Anharmonic zero-point energy of FBS

In dimensionless normal coordinates q ∈ ℝ⁴, without rotational and Coriolis terms, model FBS by H = Σωᵢ(pᵢ² + qᵢ²)/2 + V₃ + V₄ + 0.15Σqᵢ⁶, with pᵢ = −i∂ᵢ. In cm⁻¹, ω₁ = 1668 (stretch), ω₂ = 747 (stretch), ω₃ = 417 (bend) and ω₄ = 417 (bend), and

V₃ = −33q₁³ − 144q₁²q₂ + 44(q₁q₃² + q₁q₄²) − 21q₂³ + 55(q₂q₃² + q₂q₄²),
V₄ = 5.3q₁⁴ + 10q₁²q₂² − 22(q₁²q₃² + q₁²q₄²) − 7.9(q₁q₂q₃² + q₁q₂q₄²) + 0.77q₂⁴ − 6.6(q₂²q₃² + q₂²q₄²) + 2.9(q₃⁴ + q₄⁴) + 5.9q₃²q₄².

These are the leading terms, rounded, of a fit to B3LYP/def2-TZVPP gradients, and the sextic wall is added by hand. Bound the lowest eigenvalue E. All claims are about this model, not about experiment.

Bounds, including any figure marked "at least", are rounded outwards (lower ones down, upper ones up), and the threshold for t is rounded up. Widths and percentages come from the printed numbers.

The wall is needed. Without it, the potential along q = t(0, −1, 1, 0) is 582t² − 34t³ − 2.93t⁴, negative beyond t = 9.44, so a wave packet moved out there has arbitrarily low energy.

The harmonic ground state has energy 1624.5, plus ¾(5.3 + 0.77 + 5.8) + ¼(10 − 44 − 13.2 + 5.9) = −1.4225 from V₄ and 1.125 from the wall. So E ≤ 1624.2025. At second order, V₃'s mean slopes lower this by 5.5²/3336 + 48.5²/1494 = 1.5835, and its three-quantum states by 2.9240 (1.2697 from q₁²q₂). The result, 1619.6950, is no bound.

For polynomials Wᵢ(q), ‖(∂ᵢ + Wᵢ)ψ‖² ≥ 0 says that pᵢ² ≥ ∂ᵢWᵢ − Wᵢ². So E ≥ L if the potential plus Σωᵢ(∂ᵢWᵢ − Wᵢ²)/2 − L is a sum of squares. A semidefinite program finds W and Gram matrices of sizes 16, 8, 8 and 3, which are then made exact and checked. The slack is the distance from L to the best upper bound, 1619.622, relative to the 4.58 by which the harmonic state lies above that.

terms in Wᵢ | coefficients | L | slack | time
linear | 8 | 1013.9 | 13200% | 200 ms
linear, and qᵢ², qᵢ³ | 14 | 1484.1 | 2960% | 100 ms
any quadratic (without qᵢ³) | 22 | 1234.0 | 8420% | 200 ms
cubic in qᵢ and one other mode | 42 | 1617.2 | 53% | 100 ms
any cubic | 48 | 1618.85 | 17% | 200 ms

Ritz's method gives E ≤ 1622.62 with up to 2 quanta (15 states), 1619.636 with up to 4 quanta (70 states), 1619.624 with up to 6 quanta (210 states) and 1619.622 with up to 14 quanta (3060 states).

The last certificate's largest terms are

W₁ ≈ 0.9974q₁ − 0.0697q₁q₂ − 0.0197q₁² + 0.0167q₃² + 0.0167q₄²
W₂ ≈ 1.0005q₂ − 0.0644 − 0.0369q₁² + 0.032q₃² + 0.032q₄²
W₃ ≈ 0.9953q₃ + 0.0742q₂q₃ + 0.0397q₁q₃ − 0.0209q₁²q₃ − 0.0068q₁q₂q₃
W₄ ≈ 0.9953q₄ + 0.0742q₂q₄ + 0.0397q₁q₄ − 0.0209q₁²q₄ − 0.0068q₁q₂q₄

To first order, −144q₁²q₂ calls for 2·(−144)/4083 = −0.071 as the coefficient of q₁q₂ in W₁; the optimum has −0.070. The dual program is a relaxation: it minimizes the energy over moments of q that obey just these inequalities. The next table gives the fall in L when one Wᵢ alone is kept linear, and uncertified moments for linear W / cubic W / the best Ritz state.

mode | loss | ⟨q⟩ | ⟨q²⟩ | ⟨q⁴⟩
1 (1668) | 190 | −0.103 / 0.004 / 0.004 | 0.865 / 0.507 / 0.506 | 25.61 / 0.76 / 0.77
2 (747) | 22 | −0.070 / 0.065 / 0.065 | 0.756 / 0.511 / 0.510 | 13.79 / 0.77 / 0.78
3 (417) | 1.1 | 0 | 0.959 / 0.502 / 0.501 | 40.51 / 0.77 / 0.75
4 (417) | 1.1 | 0 | 0.959 / 0.502 / 0.501 | 40.51 / 0.77 / 0.75

Of the first row's slack, the second row (one-mode terms) removes 78%, and the fourth (those and pairs of modes) 99.60%. For this model of FBS, 1618.85 ≤ E ≤ 1619.622, a width of 0.048% of E. The harmonic value 1624.5 is too high by at least 4.8, and the second-order one is too high by at least 0.072. With the wall raised from 0.15, the same methods give [1620.3, 1621.9] (width 1.6) at 0.45 and [1625.1, 1629.5] (width 4.4) at 1.5.

Gaps and ratios use the printed bounds unless stated. Intermediate decimals and uncertified values are each rounded from full precision, but the second-order result uses the printed terms. The final lower bound is the row 'any cubic', and needs its whole certificate, not just the terms printed.